Lower bounds from smaller clusters, for d p p μ⁻ μ⁻

Five point charges move in continuous three-dimensional space, with H = Σ pᵢ²/2mᵢ + Σᵢ<ⱼ qᵢqⱼ/rᵢⱼ and ħ = 1. Particles 1 to 5 are d, p, p, μ⁻, μ⁻, with charges +1, +1, +1, −1, −1 and masses 17.75, 8.88, 8.88, 1, 1 in muon masses, so that energies are in muonic hartree. Only Coulomb forces act, and nothing decays. E is the bottom of the spectrum, at zero total momentum, with identical particles symmetric in space. Labels such as 14 name groups of particles. Bound E by splitting H.

Bounds are rounded outwards (lower ones down, upper ones up). Gaps, and percentages of them, come from the printed numbers.

If H is split into pieces, E is at least the sum of their ground energies. An attraction −g/r with kinetic energy νk²/2, where the momentum k is conjugate to the separation, has the ground energy −g²/(2ν). An isolated pair has ν = 1/mᵢ + 1/mⱼ:
attracting pairs | g | ν | energy alone
14, 15 | 1 | 1/17.75 + 1 | −0.4733
24, 25, 34, 35 | 1 | 1/8.88 + 1 | −0.4494

Drop the repulsions (12, 13, 23, 45) and divide each particle's kinetic energy equally among its attractions. Rounded down, the pairs get ν₁₄ = ν₁₅ = 0.3615; ν₂₄ = ν₂₅ = ν₃₄ = ν₃₅ = 0.3896, so E ≥ −½[2 × 1/0.3615 + 4 × 1/0.3896] ≥ −7.8998. Tuning the shares was found to gain under 1%.

At zero total momentum p₁ can be eliminated, and any combination Σcₙpₙ with cⱼ − cᵢ = 1 (and c₁ = 0) is conjugate to the separation of i and j. A semidefinite program picks
k₁₄ = 0.253p₂ + 0.253p₃ + p₄ + 0.168p₅, ν₁₄ = 0.518
k₁₅ = 0.253p₂ + 0.253p₃ + 0.168p₄ + p₅, ν₁₅ = 0.518
k₂₄ = −0.308p₂ + 0.015p₃ + 0.692p₄ − 0.079p₅, ν₂₄ = 0.538
k₂₅ = −0.308p₂ + 0.015p₃ − 0.079p₄ + 0.692p₅, ν₂₅ = 0.538
k₃₄ = 0.015p₂ − 0.308p₃ + 0.692p₄ − 0.079p₅, ν₃₄ = 0.538
k₃₅ = 0.015p₂ − 0.308p₃ − 0.079p₄ + 0.692p₅, ν₃₅ = 0.538
To three decimals, Σνk² is 0.169p₂² + 0.169p₃² + 1.055p₄² + 1.055p₅² + 0.113p₂·p₃ + 0.113p₂·p₄ + 0.113p₂·p₅ + 0.113p₃·p₄ + 0.113p₃·p₅ + 0.113p₄·p₅, and twice the kinetic energy is 0.169p₂² + 0.169p₃² + 1.056p₄² + 1.056p₅² + 0.113p₂·p₃ + 0.113p₂·p₄ + 0.113p₂·p₅ + 0.113p₃·p₄ + 0.113p₃·p₅ + 0.113p₄·p₅. Unrounded, the latter minus the former is positive semidefinite. So E ≥ −½[2 × 1/0.518 + 4 × 1/0.538] ≥ −5.6480.

A triple can also keep part of a repulsion. Each takes a positive part of the kinetic form, which fixes its three ν (rounded here, with their shares of the isolated values; the rest of each is spent in triples that lack that pair). Its energy is at least inf (hφ)/φ for its Hamiltonian h and any φ > 0 (Barta). Here log φ is a polynomial of 255 terms in compactified distances, and Bernstein expansions verify the infimum. With optimized shares:
145: potential −0.2/r₁₄ − 0.2/r₁₅ + 0.42/r₄₅, with ν₁₄ = 0.1368 (13%), ν₁₅ = 0.1368 (13%), ν₄₅ < 0.0001. Its pair 14 alone would have −0.1462, and the triple is above −0.14641.
245 (and likewise 345): potential −0.17/r₂₄ − 0.17/r₂₅ + 0.29/r₄₅, with ν₂₄ = 0.1308 (12%), ν₂₅ = 0.1308 (12%), ν₄₅ < 0.0001. Its pair 24 alone would have −0.1105, and the triple is above −0.11061.
124 (and likewise 125, 134, 135): potential −0.4/r₁₄ − 0.42/r₂₄ + 0.5/r₁₂, with ν₁₄ = 0.3323 (31%), ν₂₄ = 0.3664 (33%), ν₁₂ = 0.0019 (1.1%). Its pair 24 alone would have −0.2407, and the triple is above −0.24296.
234 (and likewise 235): potential −0.41/r₂₄ − 0.41/r₃₄ + 0.5/r₂₃, with ν₂₄ = 0.3530 (32%), ν₃₄ = 0.3530 (32%), ν₂₃ = 0.0009 (0.40%). Its pair 24 alone would have −0.2381, and the triple is above −0.23970.
So E ≥ −0.14641 − 2 × 0.11061 − 4 × 0.24296 − 2 × 0.23970 ≥ −1.8189.

From above, 300 correlated Gaussians give E ≤ −1.0845, in ball arithmetic. Relative to that energy:
pieces | E ≥ | gap | seconds
pairs, equal shares | −7.8998 | 628% | –
pairs, mixed momenta | −5.6480 | 421% | 0.03
triples | −1.8189 | 68% | 73
Thus −1.8189 ≤ E ≤ −1.0845, from the row for triples. Triples close 84% of the gap that pairs leave.

The rest is uncertified. The triples' own trial energies add up to −1.8065, so up to about 1.7% of their gap comes from bounding them, and the rest from the splitting. With the repulsions dropped, the best triples would give about −5.39. In the Gaussian state the repulsion is 0.878 (12, 13), 0.400 (23) and 0.469 (45), or 38% of the pairs' gap of 4.5635. Each triple's mean in that state exceeds its bound. The last column is the loss, relative to |E|, of the best splitting without that triple and its copies.
triple | mean | excess, over all copies | loss without it
145 | −0.00273 | 0.14368 | 8.3%
245 (×2) | −0.01989 | 0.18144 | 13%
124 (×4) | −0.17523 | 0.27092 | 117%
234 (×2) | −0.17055 | 0.13830 | 37%

The relaxations' optimal ⟨1/r⟩, beside the Gaussian state's:
pairs | coupling | pairs' optimum | triples' optimum | Gaussians
12, 13 | +1 | dropped | 0.17 | 0.439
14, 15 | −1 | 1.93 | 0.73 | 0.698
23 | +1 | dropped | 0.11 | 0.400
24, 25, 34, 35 | −1 | 1.86 | 0.65 | 0.630
45 | +1 | dropped | under 0.003 | 0.469